Ground-state bootstrap of a ring of quartic oscillators with one diagonal

On the whole of ℝ⁴, with ħ = 1, H = ½(p_x² + p_y² + p_z² + p_w²) + V and
  V = (x² + y² + z² + w²) + (x⁴ + y⁴ + z⁴ + w⁴) + 3[(x² − w²)² + (x² − y²)² + (x² − z²)² + (y² − z²)² + (z² − w²)²] + 0.25x.
Bound the ground energy E₀ on both sides.

Bounds, including derived ones, are rounded outwards (lower ones down, upper ones up). Widths, growth factors and percentages come from the printed numbers, and keep two significant digits.

Expanded, V = 10x⁴ − 6x²y² − 6x²z² − 6x²w² + 7y⁴ − 6y²z² + 10z⁴ − 6z²w² + 7w⁴ + x² + y² + z² + w² + 0.25x. The ground state is invariant under w → −w, z → −z, y → −y and (y, w) → (w, y). The partial derivatives of V are
  V_x = 40x³ − 12xy² − 12xz² − 12xw² + 2x + 0.25
  V_y = −12x²y + 28y³ − 12yz² + 2y
  V_z = −12x²z − 12y²z + 40z³ − 12zw² + 2z
  V_w = −12x²w − 12z²w + 28w³ + 2w
Stationarity, ⟨[H, O]⟩ = 0, gives
  O = xp_x: ⟨p_x²⟩ = 40⟨x⁴⟩ − 12⟨x²y²⟩ − 12⟨x²z²⟩ − 12⟨x²w²⟩ + 2⟨x²⟩ + 0.25⟨x⟩
  O = yp_y: ⟨p_y²⟩ = −12⟨x²y²⟩ + 28⟨y⁴⟩ − 12⟨y²z²⟩ + 2⟨y²⟩
  O = zp_z: ⟨p_z²⟩ = −12⟨x²z²⟩ − 12⟨y²z²⟩ + 40⟨z⁴⟩ − 12⟨z²w²⟩ + 2⟨z²⟩
  O = p_x: 40⟨x³⟩ − 12⟨xy²⟩ − 12⟨xz²⟩ − 12⟨xw²⟩ + 2⟨x⟩ + 0.25 = 0
So E₀ = ⟨ε⟩, with ε = 30x⁴ − 18x²y² − 18x²z² − 18x²w² + 21y⁴ − 18y²z² + 30z⁴ − 18z²w² + 21w⁴ + 2x² + 2y² + 2z² + 2w² + 0.375x.

Every state has ⟨O†O⟩ ≥ 0, and the ground state also has ⟨O†[H, O]⟩ ≥ 0, as O cannot lower its energy. For O = ∂_x + W, with a polynomial W, these are ⟨P⟩ ≥ 0 and ⟨N⟩ ≥ 0, where
  P = xV_x + W² − W_x, N = ½V_xx − 2WV_x + 0.5|∇W|², and likewise in the other variables.

From below:
  O = ∂_x + 1.8x − 0.2x² + 0.1y² + 0.1z² + 0.1w²: P₁ = 40.04x⁴ − 12.04x²y² − 12.04x²z² − 12.04x²w² + 0.01y⁴ + 0.02y²z² + 0.02y²w² + 0.01z⁴ + 0.02z²w² + 0.01w⁴ − 0.72x³ + 0.36xy² + 0.36xz² + 0.36xw² + 5.24x² + 0.65x − 1.8
  O = ∂_y + 1.8y: P₂ = −12x²y² + 28y⁴ − 12y²z² + 5.24y² − 1.8
  O = ∂_z + 1.8z: P₃ = −12x²z² − 12y²z² + 40z⁴ − 12z²w² + 5.24z² − 1.8
  O = ∂_w + 1.8w: P₄ = −12x²w² − 12z²w² + 28w⁴ + 5.24w² − 1.8
  ε − 0.5P₁ − 0.5P₂ − 0.5P₃ − 0.5P₄ = 9.98x⁴ − 5.98x²y² − 5.98x²z² − 5.98x²w² + 6.995y⁴ − 6.01y²z² − 0.01y²w² + 9.995z⁴ − 6.01z²w² + 6.995w⁴ + 0.36x³ − 0.18xy² − 0.18xz² − 0.18xw² − 0.62x² − 0.62y² − 0.62z² − 0.62w² + 0.05x + 3.6
This equals 3.1 + vᵀGv, where the positive pivots of G's Gaussian elimination show that it is a sum of squares:
  v = (w², z², y², x², x, 1), G = [6.995, −3.005, −0.005, −2.99, −0.09, −0.31; −3.005, 9.995, −3.005, −2.99, −0.09, −0.31; −0.005, −3.005, 6.995, −2.99, −0.09, −0.31; −2.99, −2.99, −2.99, 9.98, 0.18, −0.32; −0.09, −0.09, −0.09, 0.18, 0.02, 0.025; −0.31, −0.31, −0.31, −0.32, 0.025, 0.5], pivots ≈ 7.0, 8.7, 6.0, 3.2, 0.014, 0.11
Hence E₀ ≥ 3.1.

From above:
  O = ∂_x + 8.1x: N₅ = −648x⁴ + 194.4x²y² + 194.4x²z² + 194.4x²w² + 27.6x² − 6y² − 6z² − 6w² − 4.05x + 33.805
  O = ∂_y + 6.8y: N₆ = 163.2x²y² − 380.8y⁴ + 163.2y²z² − 6x² + 14.8y² − 6z² + 24.12
  O = ∂_z + 8.1z: N₇ = 194.4x²z² + 194.4y²z² − 648z⁴ + 194.4z²w² − 6x² − 6y² + 27.6z² − 6w² + 33.805
  O = ∂_w + 6.8w: N₈ = 163.2x²w² + 163.2z²w² − 380.8w⁴ − 6x² − 6z² + 14.8w² + 24.12
  −ε − 0.07N₅ − 0.09N₆ − 0.07N₇ − 0.09N₈ = 15.36x⁴ − 10.296x²y² − 9.216x²z² − 10.296x²w² + 13.272y⁴ − 10.296y²z² + 15.36z⁴ − 10.296z²w² + 13.272w⁴ − 2.432x² − 2.492y² − 2.432z² − 2.492w² − 0.0915x − 9.0743
This equals −13 + vᵀGv:
  v = (w², z², y², x², x, 1), G = [13.272, −5.148, 0, −5.148, 0, −1.246; −5.148, 15.36, −5.148, −4.608, 0, −1.216; 0, −5.148, 13.272, −5.148, 0, −1.246; −5.148, −4.608, −5.148, 15.36, 0, −1.3; 0, 0, 0, 0, 0.168, −0.04575; −1.246, −1.216, −1.246, −1.3, −0.04575, 3.9257], pivots ≈ 13, 13, 11, 4.9, 0.17, 0.099
Hence E₀ ≤ 13.

Give weight 1 to x, y, z and w and weight 2 to each momentum. Both conditions, for all O up to a total weight, and stationarity, for products of two such O, form a semidefinite program in the moments. Its least and greatest ⟨H⟩ bound E₀, and its duals are checked exactly. The width between the bounds is relative to the zero-point energy, E₀ − min V ≈ 5.38.

constraints | free moments | lower | upper | width | seconds
⟨V⟩ with position moments only | 14 | −0.0141 | none | — | 0.03
weight 2, without ⟨O†[H, O]⟩ ≥ 0 | 13 | 3.21 | none | — | 0.05
weight 2 (19 operators) | 18 | 3.21 | 12.66 | 1.8 | 0.07
weight 3 (55 operators) | 54 | 5.335 | 5.74 | 0.075 | 0.3
weight 4 (140 operators) | 120 | 5.36550 | 5.3760 | 0.0020 | 3
weight 5 (316 operators) | 262 | 5.366152 | 5.366250 | 1.8×10⁻⁵ | 44

Trial states give E₀ ≤ 5.385 (Hartree product) and E₀ ≤ 5.366171 (15 oscillator states a variable). The bootstrap's upper bound passes the first at weight 4.

With constraints left out at weight 4, each bound's distance from the opposite end of the best interval, [5.366152, 5.366171], grows by the factor in brackets:

restriction | lower | upper
no O above weight 2 mixes three variables | 5.36549 (×1.0) | 5.378 (×1.2)
⟨O†O⟩ only without momenta | 3.55 (×2700) | 6.36 (×100)
⟨O†O⟩ only to weight 3 | 5.336 (×45) | 5.52 (×16)
no O of weight 4 acts on x | 5.354 (×18) | 5.52 (×16)
no O of weight 4 acts on z | 5.354 (×18) | 5.52 (×16)

The same constraints bound other means. The further columns are uncertified.

mean of | certified at weight 4 | a loose optimum at weight 2, without ⟨O†[H, O]⟩ ≥ 0 | Hartree product state
x | [−0.0237, −0.0211] | −0.0097 | −0.022
x² | [0.1480, 0.1495] | 0.28 | 0.15
y² | [0.1587, 0.1599] | 0.28 | 0.16
z² | [0.1477, 0.1492] | 0.28 | 0.15
x²y² | [0.02483, 0.02544] | 0.080 | 0.023
z²w² | [0.02477, 0.02538] | 0.080 | 0.023
y²w² | [0.02528, 0.02595] | 0.080 | 0.025
x⁴ | [0.05848, 0.05898] | 0.080 | 0.057
p_x² | [1.7551, 1.7627] | 0.89 | 1.76

O = y − 0.01xy + 0.09x²y − 0.17y³ + 0.09yz² has zero mean, ⟨O[H, O]⟩ ≤ 0.4541 and ⟨O²⟩ ≥ 0.1455, so E₁ − E₀ ≤ 3.121 (diagonalization gives 3.096). A Gaussian with variances 0.14, 0.15, 0.14 and 0.15, centred at (−0.02, 0, 0, 0), gives E₀ ≤ 5.530, above the best upper bound by 3.0% of the zero-point energy. The harmonic approximation min V + ½Σω, with min V ≈ −0.014 and ω ≈ 1.37, 1.37, 1.37, 1.81, gives 2.946, which is provably too low.